Do 3pσ and 3dσ cross in LiHe⁴⁺?

An electron in ℝ³ has H = −½Δ − 3/r_A − 2/r_B in atomic units, with A and B fixed R apart. In ξ = (r_A+r_B)/R and η = (r_B−r_A)/R, the level 3pσ has axial angular momentum m = 0, one node in ξ and one node in η, and 3dσ has m = 0, no node in ξ and 2 nodes in η (the names are those of the united atom). Are their energies E(R) ever equal?

Bounds are rounded outwards (lower ones down, upper ones up). The column "apart by at least" and the percentage come from the printed bounds.

3pσ starts from charge 5's 3p as −25/18 − (20/27)R². 2sσ and 3pσ never cross, so at large R they end at −9/8 (n = 2 on A) and −1/2 (n = 2 on B) (in a tie B's state is lower, as it feels the larger neighbour), 3pσ with parabolic numbers n₁ = 1, n₂ = 0. There it is about −1/2 − 3/R + 9/(2R²).
3dσ starts from charge 5's 3d as −25/18 − (20/189)R². 1sσ, 2pσ and 3dσ never cross, so at large R they end at −9/2 (n = 1 on A), −2 (n = 1 on B) and −9/8 (n = 2 on A), 3dσ with parabolic numbers n₁ = 0, n₂ = 1. There it is about −9/8 − 2/R − 2/R².
These series put 3pσ lower at small R and 3dσ lower at large R.

With E = −2p²/R², 2r_Ar_B(H−E) is the sum of X = −∂(ξ²−1)∂ + p²(ξ²−1) − 5Rξ on ξ > 1 and Y = −∂(1−η²)∂ + p²(1−η²) − Rη on |η| < 1. 3pσ pairs X's second eigenvalue α with Y's second β, and 3dσ the lowest with the third. As α + β grows with p and vanishes at the level, a level is above a trial energy exactly when its α + β > 0 there. On Laguerre and Legendre series, X and Y are diagonal plus a sum of squares. Dropping the squares beyond a cut gives exact floors under α and β, and zeroing the coefficients beyond it gives ceilings.
At R = 0.9 and p = 0.79, 3pσ has α ≤ −2.45 and β ≤ 2.35, so α + β ≤ −0.1; 3dσ has α ≥ −6.2 and β ≥ 6.3, so α + β ≥ 0.1. So 3pσ < −2(0.79/0.9)² < 3dσ.
At R = 1.5 and p = 1.35, 3pσ has α ≥ −2.4 and β ≥ 3.0, so α + β ≥ 0.6; 3dσ has α ≤ −7.3 and β ≤ 7.0, so α + β ≤ −0.3. So 3dσ < −2(1.35/1.5)² < 3pσ.
Hence they cross between 0.9 and 1.5. At 1.5, cuts at N Laguerre and L Legendre terms give:
N | L | 3dσ | 3pσ | apart by at least | time
3 | 4 | [−2.00, −1.72] | [−1.49, −1.48] | 0.23 | 10 ms
3 | 6 | [−1.733, −1.732] | [−1.487, −1.486] | 0.245 | 10 ms

Bisecting [0.9, 1.5], with cuts that enclose each level to 1/30 of their difference before rounding:
R | 3pσ | 3dσ | lower | N, L (each the larger of the two levels')
1.2 | [−1.542, −1.539] | [−1.603, −1.601] | 3dσ | 3, 5
1 | [−1.566, −1.565] | [−1.528, −1.526] | 3pσ | 3, 5
1.1 | [−1.5545, −1.5543] | [−1.5624, −1.5622] | 3dσ | 4, 6
1.05 | [−1.561, −1.560] | [−1.545, −1.544] | 3pσ | 3, 6
1.08 | [−1.5569, −1.5568] | [−1.5550, −1.5548] | 3pσ | 4, 6
1.09 | [−1.5558, −1.5556] | [−1.5587, −1.5585] | 3dσ | 4, 6
1.085 | [−1.55627, −1.55625] | [−1.55671, −1.55670] | 3dσ | 5, 7
1.082 | [−1.5567, −1.5566] | [−1.5557, −1.5556] | 3pσ | 4, 6
A crossing lies in [1.082, 1.085], a range of 0.28%. The product RE falls as R grows, by the virial theorem, so the energy there is between 1.085×(−1.5563)/1.082 ≥ −1.5607 and 1.082×(−1.5566)/1.085 ≤ −1.5522, using long cuts for 3pσ's floor at 1.085 and its ceiling at 1.082.

There, uncertified, 3pσ has kinetic energy 1.42, ⟨ξ⟩ = 2.31 and ⟨η⟩ = −0.24 in its eigenfunctions of X and Y, and 3dσ has 1.95, 2.39 and −0.04, so the slopes differ by 0.53/1.08 ≈ 0.49. Both have m = 0, yet the non-crossing rule fails, because α is a further conserved quantity: about −2.51 for 3pσ and −6.47 for 3dσ.

Since RE falls, on a stretch [x, y] the difference 3pσ − 3dσ is at least (y × 3pσ's floor at y − x × 3dσ's ceiling at x)/y:
on [1.83, 2.5], (1.83×1.86 − 2.5×1.3)/2.5 ≥ 0.0615;
on [1.57, 1.83], (1.57×1.76 − 1.83×1.43)/1.83 ≥ 0.0799;
on [1.5, 1.57], (1.5×1.73 − 1.57×1.48)/1.57 ≥ 0.172.
That excludes a crossing from 1.5 to 2.5.